Bounds on the spread of a 10σ hole in SnSe

SnSe has a bond of 2.35 Å, with z pointing from Sn to Se. Ĥ is the Coulomb Hamiltonian of 10 electrons (46 more are frozen) in 8 orbitals: 10σ² 11σ² 12σ² 6π⁴ of Hartree–Fock (RHF) in def2-TZVP (whose core potential replaces a further 28 electrons, not counted in the labels), and the span of their 3 most occupied MP2 natural virtuals. Its rounded integrals define a finite-basis problem, not the continuum one. Energies are in eV, with totals counted from E(RHF) = −2613.252 Eh. The Fock levels are 10σ −23.00, 11σ −14.72, 12σ −9.37, 6π −9.00, 7π 2.60 and 13σ 7.73. Percentages are uncertified weights of vectors in excitations i → a of the RHF determinant (only the largest are listed).

ψ is the lowest of 328 ¹A₁ states (in C₂v). An electron is suddenly removed from 10σ. Bound the probability F(t) that the ion is left less than t above ψ, from k Lanczos steps on the normalized hole state. Their diagonal and off-diagonal elements a_k and b_k are fixed by its first 2k energy moments (ψ comes from an untimed, verified diagonalization). Bounds are rounded outwards. Widths are taken from the printed bounds; other table entries, intermediate steps and diagnostics use unrounded values.

The 10σ spin orbital has occupation 0.9982, and its hole spreads over 616 ²A₁ states with mean a₁ = 23.272, against Koopmans' 23.00. The variance, b₁² = 4.615², is 32% 10σ 6π → 7π, 20% 11σ 6π → 7π and 16% 10σ 12σ → 13σ. By Cantelli, F(15) ≤ 4.615²/(4.615² + 8.272²) ≈ 0.238 and F(39) ≥ 15.728²/(4.615² + 15.728²) ≈ 0.920.

With a₂ = 31.420 and b₂ = 9.762, the orthonormal polynomials at t = 27 are p₁ = 3.728/4.615 = 0.8078 and p₂ = (−4.420×0.8078 − 4.615)/9.762 = −0.8385. So a line at 27 can hold at most 1/(1 + 0.8078² + 0.8385²) ≈ 0.425. It does so when the Lanczos matrix is extended to 3×3 with the diagonal element 27 − 9.762×0.8078/(−0.8385) ≈ 36.4, which gives the rounded weights 0.5567 at 19.7, 0.4245 at 27 and 0.0188 at 44.4. By the Chebyshev–Markov–Stieltjes inequalities, its weight below t, without and with that line, encloses the true one: F(27) is in [0.556, 0.982]. No gap is needed.

The chain goes on with (a, b) = (35.8, 13.6), (41.3, 16.8), …, and 32 steps take 6 ms. The table bounds F(t), and its last row the most that any cell of a fine partition of the energy axis can hold:
t | k = 1 | k = 2 | k = 4 | k = 8 | k = 16 | k = 32
15 | [0, 0.238] | [0, 0.094] | [0, 0.047] | [0, 0.031] | [0.001, 0.009] | [0.002, 0.004]
19 | [0, 0.539] | [0, 0.425] | [0, 0.403] | [0.004, 0.351] | [0.071, 0.259] | [0.126, 0.215]
21 | [0, 0.806] | [0, 0.804] | [0.030, 0.701] | [0.081, 0.599] | [0.168, 0.420] | [0.218, 0.295]
23 | [0, 0.997] | [0.089, 0.936] | [0.172, 0.891] | [0.227, 0.852] | [0.280, 0.802] | [0.415, 0.717]
25 | [0.122, 1] | [0.360, 0.964] | [0.403, 0.950] | [0.496, 0.923] | [0.633, 0.893] | [0.702, 0.869]
27 | [0.394, 1] | [0.556, 0.982] | [0.618, 0.968] | [0.720, 0.941] | [0.799, 0.913] | [0.855, 0.894]
31 | [0.737, 1] | [0.755, 0.999] | [0.827, 0.988] | [0.859, 0.977] | [0.882, 0.960] | [0.893, 0.949]
39 | [0.920, 1] | [0.942, 1] | [0.956, 1] | [0.970, 0.998] | [0.979, 0.995] | [0.985, 0.992]
any one line | ≤ 1 | ≤ 0.90 | ≤ 0.74 | ≤ 0.63 | ≤ 0.53 | ≤ 0.40

Diagonalization (uncertified) finds the main lines 0.12 at 17.73 (41% 11σ 6π → 7π), 0.071 at 18.86 (37% 12σ 6π² → 7π²), 0.35 at 22.39 (34% 10σ hole) and 0.11 at 24.00 (26% 11σ 6π² → 7π²). The widest interval left, at t = 23, is 0.61 eV from the line at 22.39. At k = 32, the moments prove that no state of the ion holds half of the 10σ hole, so the orbital picture fails for it.

For each hole, the same bounds on F at a window's two ends bound the weight in it:
hole | occupation | a₁ | b₁ | k | heaviest Ritz line | window | weight in it
10σ | 0.998 | 23.27 | 4.61 | 32 | 0.336 at 22.19 | 20 to 24 | [0.334, 0.626]
11σ | 0.992 | 14.87 | 3.74 | 32 | 0.433 at 12.81 | 11 to 15 | [0.808, 0.809]
12σ | 0.985 | 9.72 | 3.53 | 32 | 0.961 at 9.06 | 7 to 11 | [0.960, 0.961]
6π | 0.975 | 9.59 | 3.29 | 32 | 0.937 at 8.84 | 7 to 11 | [0.937, 0.938]